A sum of squares for the cluster model in a field on an infinite decorated chain of three sites per cell

Each site has a spin ½ with Pauli matrices X, Y, Z, and a string is a product of these. H is the sum of h over all shifts of the site numbers by multiples of 3. Enclose the ground-state energy per cell, e₀, for
  h = −4Z₁X₄Z₅Z₇Z₈ − 3Z₁Z₄X₅Z₆Z₉ − 4Z₂Z₅X₆ − Y₁ − 3Y₂ − 2Y₃

Bounds are rounded outwards (lower ones down, upper ones up). Unless stated otherwise, percentages come from the rounded numbers as printed.

Giving each term its own lowest eigenvalue, e₀ ≥ −17. The aim is to write the energy as a constant plus squares A†A, whose means cannot be negative. H is unchanged by shifts. Average the ground state over them, and write ≃ between operators that then have equal means. In A†A, two strings with real coefficients leave a cross term only if they commute, and a relative factor i reverses that. Take
  A₁ = 3Y₆ − Y₉ + 3iZ₂Z₅Z₆
    A₁†A₁ = 19 − 6Y₆Y₉ − 18Z₂Z₅X₆ ≃ 19 − 6Y₃Y₆ − 18Z₂Z₅X₆
  A₂ = 4 − 4Z₁X₄Z₅Z₇Z₈ − 2Y₅ − iZ₁X₄Z₅X₇Z₈ − iZ₁Z₄Z₅Z₆Z₉
    A₂†A₂ = 38 − 32Z₁X₄Z₅Z₇Z₈ − 16Y₅ − 8Y₇ + 8Y₄Z₆Z₇Z₈Z₉ − 4Z₁X₄X₅X₇Z₈ − 4Z₁Z₄X₅Z₆Z₉ ≃ 38 − 32Z₁X₄Z₅Z₇Z₈ − 16Y₂ − 8Y₁ + 8Y₁Z₃Z₄Z₅Z₆ − 4Z₁X₄X₅X₇Z₈ − 4Z₁Z₄X₅Z₆Z₉
  A₃ = 3Z₂Z₅X₆ − 6Y₅ + 4iZ₂X₅X₆ + 2iX₅Z₈X₉ + iZ₁X₄Z₅X₇Z₈ − Z₂X₆Z₈X₉
    A₃†A₃ = 67 − 24Y₅ − 30Z₅Z₈X₉ − 48Z₂Z₅X₆ + 12Z₁X₄X₅X₇Z₈ + 16Z₂X₆Z₈X₉ ≃ 67 − 24Y₂ − 78Z₂Z₅X₆ + 12Z₁X₄X₅X₇Z₈ + 16Z₂X₆Z₈X₉
  A₄ = 5 − 4Z₁Z₄X₅Z₆Z₉ − Y₆ − 2Y₉ − 2iZ₁X₄X₅Z₇Z₈ − Z₂X₆Z₈X₉
    A₄†A₄ = 51 − 40Z₁Z₄X₅Z₆Z₉ − 10Y₆ − 20Y₉ − 10Z₂X₆Z₈X₉ − 16Y₄Z₆Z₇Z₈Z₉ − 8Z₁Z₂Z₄X₅Y₆Z₈Y₉ + 4Y₆Y₉ ≃ 51 − 40Z₁Z₄X₅Z₆Z₉ − 30Y₃ − 10Z₂X₆Z₈X₉ − 16Y₁Z₃Z₄Z₅Z₆ − 8Z₁Z₂Z₄X₅Y₆Z₈Y₉ + 4Y₃Y₆
Let W = 2A₁†A₁ + 6A₂†A₂ + 2A₃†A₃ + 3A₄†A₄, and compare it with the energy term by term:
operator | coefficient in W | in 48h
Z₁X₄Z₅Z₇Z₈ | 6·(−32) = −192 | −192
Z₁Z₄X₅Z₆Z₉ | 6·(−4) + 3·(−40) = −144 | −144
Z₂Z₅X₆ | 2·(−18) + 2·(−78) = −192 | −192
Y₁ | 6·(−8) = −48 | −48
Y₂ | 6·(−16) + 2·(−24) = −144 | −144
Y₃ | 3·(−30) = −90 | −96
Y₃Y₆ | 2·(−6) + 3·4 = 0 | 0
Y₁Z₃Z₄Z₅Z₆ | 6·8 + 3·(−16) = 0 | 0
Z₁X₄X₅X₇Z₈ | 6·(−4) + 2·12 = 0 | 0
Z₂X₆Z₈X₉ | 2·16 + 3·(−10) = 2 | 0
Z₁Z₂Z₄X₅Y₆Z₈Y₉ | 3·(−8) = −24 | 0
1 | 2·19 + 6·38 + 2·67 + 3·51 = 553 | 0
So 48h ≃ W − 553 − 6Y₃ − 2Z₂X₆Z₈X₉ + 24Z₁Z₂Z₄X₅Y₆Z₈Y₉. As ⟨W⟩ ≥ 0 and no string's mean exceeds 1 in size, e₀ ≥ (−553 − 6 − 2 − 24)/48 = −195/16 = −12.1875.

For an upper bound, start from the uniform mixture with Z₂Z₅X₆ = Z₁X₄Z₅Z₇Z₈ = Z₁Z₄X₅Z₆Z₉ = 1, repeated every three sites. With c = cos θ and s = sin θ, U = exp(iθG/2) has U†PU = cP + i·sPG if P anticommutes with G. Apply U, with all its repeats, in turn for
  G = Z₂Z₅Z₆, c₁ = 40/41, s₁ = −9/41
  G = Z₁Z₄Z₅Z₆Z₉, c₂ = 40/41, s₂ = −9/41
Only products of the fixed strings have nonzero means in the starting state, so ⟨Z₁X₄Z₅Z₇Z₈⟩ = c₂² = 1600/1681, ⟨Z₁Z₄X₅Z₆Z₉⟩ = c₁²c₂ = 64000/68921, ⟨Z₂Z₅X₆⟩ = c₁c₂² = 64000/68921, ⟨Y₁⟩ = 0, ⟨Y₂⟩ = −c₁²s₂ = 14400/68921, ⟨Y₃⟩ = −s₁c₂² = 14400/68921. This gives ⟨h⟩ = −4·(1600/1681) − 3·(64000/68921) − 4·(64000/68921) − 3·(14400/68921) − 2·(14400/68921) ≤ −11.3521.

Hence −12.1875 ≤ e₀ ≤ −11.3521, a gap of 7.4% of the trial energy's depth below the spectrum's mean (at 0). A ring of 12 sites gives −11.474 (uncertified). Of the unrounded lower bound's slack in that ring, in shares rounded to add up, the squares in turn hold 9%, 24%, 21%, 29%, and the leftover terms 17%.